Lehmann's bounds on four ¹Σ⁺ levels of CHeH⁷⁺ (line with spacings R and 2R, R = 0.8 bohr)

Two electrons move in the continuum around fixed nuclei: C, H and He lie on a line in that order, with spacings R and 2R, where R = 0.8. In atomic units Ĥ = h₁ + h₂ + 1/r₁₂, with h = −∇²/2 − 6/r_C − 1/r_H − 2/r_He. Energies omit the nuclear repulsion, 6/0.8 + 2/1.6 + 12/2.4 = 13.75. The point group is C∞v, of whose rotations about the z axis only multiples of 45° are used to sort the states. In the sector ¹Σ⁺ (totally symmetric), the levels are E₀ ≤ E₁ ≤ …, with each multiplet counted once. Enclose the lowest few together.

Energy bounds are rounded outwards (lower ones and ρ down, upper ones up), and certified gaps are rounded up. Heights above E₀ and their percentages come from the printed bounds.

The states of h below −2.5 are counted by the eigenvalues above 1 of its Birman–Schwinger kernel. Expanding that in 1518 Sturmians, with a bound on the rest, shows that eigenvalue number 19 is at most 0.966, so there are only 18: 8×σ + 4×π + δ. Gaussian orbitals |i⟩ approximate those, and 7×σ + 3×π + δ more allow for correlation. Bounds on their residuals prove h ≥ Σ eᵢ|i⟩⟨i| − 2.5(1 − P), where P projects on all 33. These are the main ones used below, with their radius about the centre of charge, their mean inverse distance from each kind of centre (which shows where they sit) and their e:

orbital | √⟨r²⟩ | ⟨1/r_C⟩ | ⟨1/r_H⟩ | ⟨1/r_He⟩ | e
1σ | 0.680 | 6.00 | 1.26 | 0.42 | −20.093
2σ | 0.716 | 1.54 | 2.07 | 0.57 | −7.421
3σ | 1.35 | 1.56 | 0.77 | 0.36 | −5.946
4σ | 1.7 | 0.57 | 0.76 | 1.88 | −5.208
5σ | 1.6 | 0.85 | 1.03 | 0.68 | −3.670
6σ | 1.8 | 0.77 | 0.82 | 0.85 | −3.496
7σ | 2.5 | 0.73 | 0.48 | 0.28 | −2.980

Without repulsion a configuration has its bare energy, the sum of its e. A state with an electron outside P is only known to lie above −20.093 − 2.5 = −22.593, a ceiling on every bound from these orbitals. Bazley's projection restores part of the repulsion: by Cauchy–Schwarz, 1/r₁₂ is at least the operator that is (Q r₁₂ Q)⁻¹ on a set Q of configurations and 0 elsewhere, so that replacement lowers every level.

Alone in Q, a configuration is lifted by 1/⟨r₁₂⟩, which is less than its true ⟨1/r₁₂⟩, while the others stay at their bare energies. The lowest few are:

sector | configuration | bare | ⟨r₁₂⟩ | bare + 1/⟨r₁₂⟩ | ⟨1/r₁₂⟩
¹Σ⁺ | (1σ)² | −20.093 − 20.093 = −40.186 | 0.3649 | −37.45 | 3.75
¹Σ⁺ | 1σ 2σ | −20.093 − 7.421 = −27.514 | 0.8818 | −26.38 | 1.54
¹Σ⁺ | 1σ 3σ | −20.093 − 5.946 = −26.039 | 0.9323 | −24.97 | 1.50
¹Σ⁺ | 1σ 4σ | −20.093 − 5.208 = −25.301 | 2.181 | −24.84 | 0.564
¹Σ⁺ | 1σ 5σ | −20.093 − 3.670 = −23.763 | 1.528 | −23.11 | 0.853
¹Σ⁺ | 1σ 6σ | −20.093 − 3.496 = −23.589 | 1.916 | −23.07 | 0.751
¹Σ⁺ | 1σ 7σ | −20.093 − 2.980 = −23.073 | 1.980 | −22.57 | 0.715

That projection supplies a ρ ≤ Eₙ. Take the lowest n Ritz functions ψ of K correlated Gaussians, with upper bounds λ and residuals r = (Ĥ − λ)ψ. If their matrix of (Ĥ − x)(Ĥ − ρ) has k negative eigenvalues, then at least k levels lie between x and ρ, so Eₙ₋ₖ > x. That is Lehmann's bound. Even with half its kinetic energy, h is certified to stay above −42. So with T the electrons' kinetic energy and any s > 0, Ĥ + c ≥ (T + s)/2 for c = 84 + s/2. Dividing the product by Ĥ + c gives a weighted bound, in which (ρ + c)μ takes the place of ‖r‖² when x is near λ, for a certified μ ≥ 2⟨r|(T + s)⁻¹|r⟩. For comparison, "one by one" estimates the gap from applying that to single functions from the top down, each taking as its ρ the better of the result for the level above and Bazley's bound on it.

¹Σ⁺ has 15·16/2 (σ⊗σ) + 7·8/2 (π⊗π) + 2·3/2 (δ⊗δ) = 151 configurations. With Q made from the lowest orbitals:

orbitals | size of Q | E₀ ≥ | E₁ ≥ | E₂ ≥ | E₃ ≥ | E₄ ≥
1 | 1 | −37.446 | −27.514 | −26.039 | −25.301 | −23.763
2 | 3 | −37.409 | −26.357 | −26.039 | −25.301 | −23.763
4 | 4 | −37.402 | −26.353 | −26.039 | −25.301 | −23.763
5 | 7 | −37.353 | −26.350 | −25.301 | −24.918 | −23.763
8 | 13 | −37.346 | −26.327 | −24.918 | −24.815 | −23.763
12 | 25 | −37.331 | −26.286 | −24.910 | −24.788 | −23.073
18 | 47 | −37.315 | −26.281 | −24.867 | −24.783 | −23.060
25 | 84 | −37.231 | −26.233 | −24.795 | −24.765 | −23.019
33 | 151 | −36.840 | −26.140 | −24.759 | −24.685 | −23.001

Take n = 4, ρ = −23.001, s = 20 and c = 94. In brackets is each Ritz value's gap to its weighted lower bound, with both rounded outwards:

K | λ₀ | λ₁ | λ₂ | λ₃ | seconds
8 | −35.909 (29.944) | −25.251 (39.920) | −23.943 (27.618) | −23.874 (18.698) | 0.4
16 | −36.510 (2.363) | −25.780 (11.671) | −24.559 (11.683) | −24.391 (6.937) | 0.7
32 | −36.570 (0.274) | −26.056 (2.034) | −24.693 (2.690) | −24.619 (1.780) | 1.9
64 | −36.587 (0.033) | −26.091 (0.256) | −24.738 (0.463) | −24.639 (0.289) | 4.5
128 | −36.5899 (0.0029) | −26.096 (0.023) | −24.743 (0.049) | −24.642 (0.042) | 13
256 | −36.59015 (0.00053) | −26.0963 (0.0042) | −24.7440 (0.0089) | −24.6427 (0.0050) | 42

At K = 256, the certified gaps compare with the estimates from the matrix's diagonal alone:

level | ‖r‖²/(ρ − λ) | unweighted gap | μ(ρ + c)/(ρ − λ) | weighted gap | one by one
E₀ | 10.4/13.58915 ≈ 0.77 | 0.80 | 9.99×10⁻⁵·70.999/13.58915 ≈ 0.00052 | 0.00053 | 0.00065
E₁ | 13.4/3.0953 ≈ 4.3 | 6.2 | 0.000177·70.999/3.0953 ≈ 0.0041 | 0.0042 | 0.0092
E₂ | 12.9/1.7430 ≈ 7.4 | 6.0 | 0.000216·70.999/1.7430 ≈ 0.0088 | 0.0089 | 0.16
E₃ | 10.1/1.6417 ≈ 6.2 | 5.8 | 0.000114·70.999/1.6417 ≈ 0.0049 | 0.0050 | 0.0049

level | leading configurations (uncertified) | best enclosure | height above E₀
E₀ | (1σ)² 99% | [−36.59068, −36.59015] | —
E₁ | 1σ 2σ 95% | [−26.1005, −26.0963] | [10.48965, 10.49438] (±0.023%)
E₂ | 1σ 4σ 88%, 1σ 3σ 6% | [−24.7529, −24.7440] | [11.83725, 11.84668] (±0.040%)
E₃ | 1σ 3σ 90%, 1σ 4σ 6% | [−24.6477, −24.6427] | [11.94245, 11.94798] (±0.023%)